The Ising ferromagnet in a field on the trillium lattice, from its Lee–Yang zeros

The infinite trillium lattice has sites A, B, C and D in each cell (r₁,r₂,r₃). The bonds are A–B, A–B(0,1,0), A–C, A–C(0,0,−1), A–D(0,1,−1), A–D(1,1,−1), B–C, B–C(−1,0,0), B–D, B–D(0,0,−1), C–D(1,0,0), C–D(1,1,0) and their translates, where a bare letter means cell 0. Relative to all spins up, each bond of unlike spins has weight u = e^(−2βJ) = 2/3, and each down spin z = e^(−2βh) = 1/4. Bound p = lim (ln Z)/N per site.

Bounds are rounded outwards (lower ones down, upper ones up), and the table's gaps come from the printed numbers.

By Lee and Yang all zeros lie at z = e^(iθ), so p is the mean of g(x) = ½ ln(9/16 + (1/4)x) over x = 2 − 2cos θ in [0, 4], and g's derivatives alternate in sign. The cluster expansion p = Σ bₖzᵏ gives cₖ = ⟨cos kθ⟩ = −k bₖ, and then ⟨x⟩ = 2 − 2c₁, ⟨x²⟩ = 6 − 8c₁ + 2c₂, and so on.

A cell has four sites of coordination 6, twelve bonds, four triangles and no four-rings. Expanding the density of down spins on Weitz's tree of self-avoiding walks gives:
b₁ = u⁶, so c₁ = −64/729
b₂ = 3u¹⁰ − (7/2)u¹², so c₂ ≈ −0.05010
b₃ = u¹² + 12u¹⁴ − 33u¹⁶ + (61/3)u¹⁸, so c₃ ≈ −0.03699
b₄ = 12u¹⁶ + 41u¹⁸ − (513/2)u²⁰ + 351u²² − (591/4)u²⁴, so c₄ ≈ −0.02805
b₅ = 3u¹⁸ + 111u²⁰ − 24u²² − 1673u²⁴ + 4164u²⁶ − 3798u²⁸ + (6086/5)u³⁰, so c₅ ≈ −0.02270
b₆ = 81u²² + (1531/2)u²⁴ − 2481u²⁶ − 7644u²⁸ + 39481u³⁰ − (122535/2)u³² + 41928u³⁴ − (65179/6)u³⁶, so c₆ ≈ −0.01927
The next cₖ are about −0.0169, −0.0151.

For k = 0, 1, …, the moments mₖ = ⟨xᵏ⟩ begin 1, 1586/729, 3508646/531441, then about 22.1066, 77.5630, 279.663. The means of (4 − x)xᵏ begin 1330/729, 1116130/531441, then about 4.30199, 10.8633, 30.5891. These means, and the rules and series below, use the unrounded cₖ.

A Gauss, Radau or Lobatto rule replaces the spectrum by a few weighted nodes with the same moments up to order K, fixing none, one or both ends of x's range as nodes. The others are the roots of a polynomial that is orthogonal under the weight which vanishes at those ends. The rule integrates a Hermite interpolant of g, whose remainder has one sign, so rules with a node at 0 give lower bounds and the others upper bounds.
K = 1: Lobatto gives (665/1458) g(0) + (793/1458) g(4) ≈ −0.131 + 0.121, so p ≥ −0.010.
   Gauss gives g(1586/729), so p ≤ 0.051.
K = 2: Radau gives 0.2831 g(0) + 0.716914 g(3.03465) ≈ −0.08144 + 0.09983, so p ≥ 0.0183.
   Radau gives 0.64041 g(1.1512) + 0.3596 g(4) ≈ −0.05193 + 0.08024, so p ≤ 0.0284.
K = 3: Lobatto gives 0.19978 g(0) + 0.52536 g(2.048) + 0.27486 g(4) ≈ −0.0575 + 0.0189 + 0.0613, so p ≥ 0.0227.
   Gauss, from the roots of x² − 4.14295x + 2.41119, gives 0.462033 g(0.700410) + 0.537967 g(3.44254) ≈ −0.070310 + 0.094914, so p ≤ 0.0247.
K = 4: Radau, from the roots of x² − 5.0581x + 5.1884, gives 0.15153 g(0) + 0.41070 g(1.4301) + 0.43777 g(3.6280) ≈ −0.04359 − 0.01712 + 0.08425, so p ≥ 0.02354.
   Radau, from the roots of x² − 3.1369x + 1.2531, gives 0.35656 g(0.46984) + 0.42442 g(2.6671) + 0.219024 g(4) ≈ −0.068766 + 0.043805 + 0.048874, so p ≤ 0.02392.

Gaps are relative to the last row's midpoint, p ≈ 0.0237.
K | p ≥ | p ≤ | gap/p
5 | 0.023698 | 0.023776 | 0.33%
6 | 0.023730 | 0.023747 | 0.072%
7 | 0.0237370 | 0.0237406 | 0.015%
8 | 0.02373847 | 0.02373927 | 0.0034%
These rules and 8 exact moments took 2 s. Up to K = 1 the lower rules don't beat the trivial p ≥ 0. The cluster expansion begins with about 0.021948 + 0.0015656 + 0.00019267 + 2.7388×10⁻⁵ ≈ 0.02373. Over a range of z, until the bounds grow wide, K = 8 gives:
z | p ≥ | p ≤
1/10 | 0.009042 | 0.009043
1/4 | 0.023738 | 0.023740
1/2 | 0.05216 | 0.05254
3/4 | 0.082 | 0.096

The magnetization is M = ⟨(15/16)/(9/16 + (1/4)x)⟩. That function's derivatives have the opposite signs, so the K = 8 rules swap sides and give 0.948403 ≤ M ≤ 0.948418. Using only |cₖ| ≤ 1 beyond order 8 would leave a gap of 1.1×10⁻⁶ in p, 1.4 times the one in the row K = 8.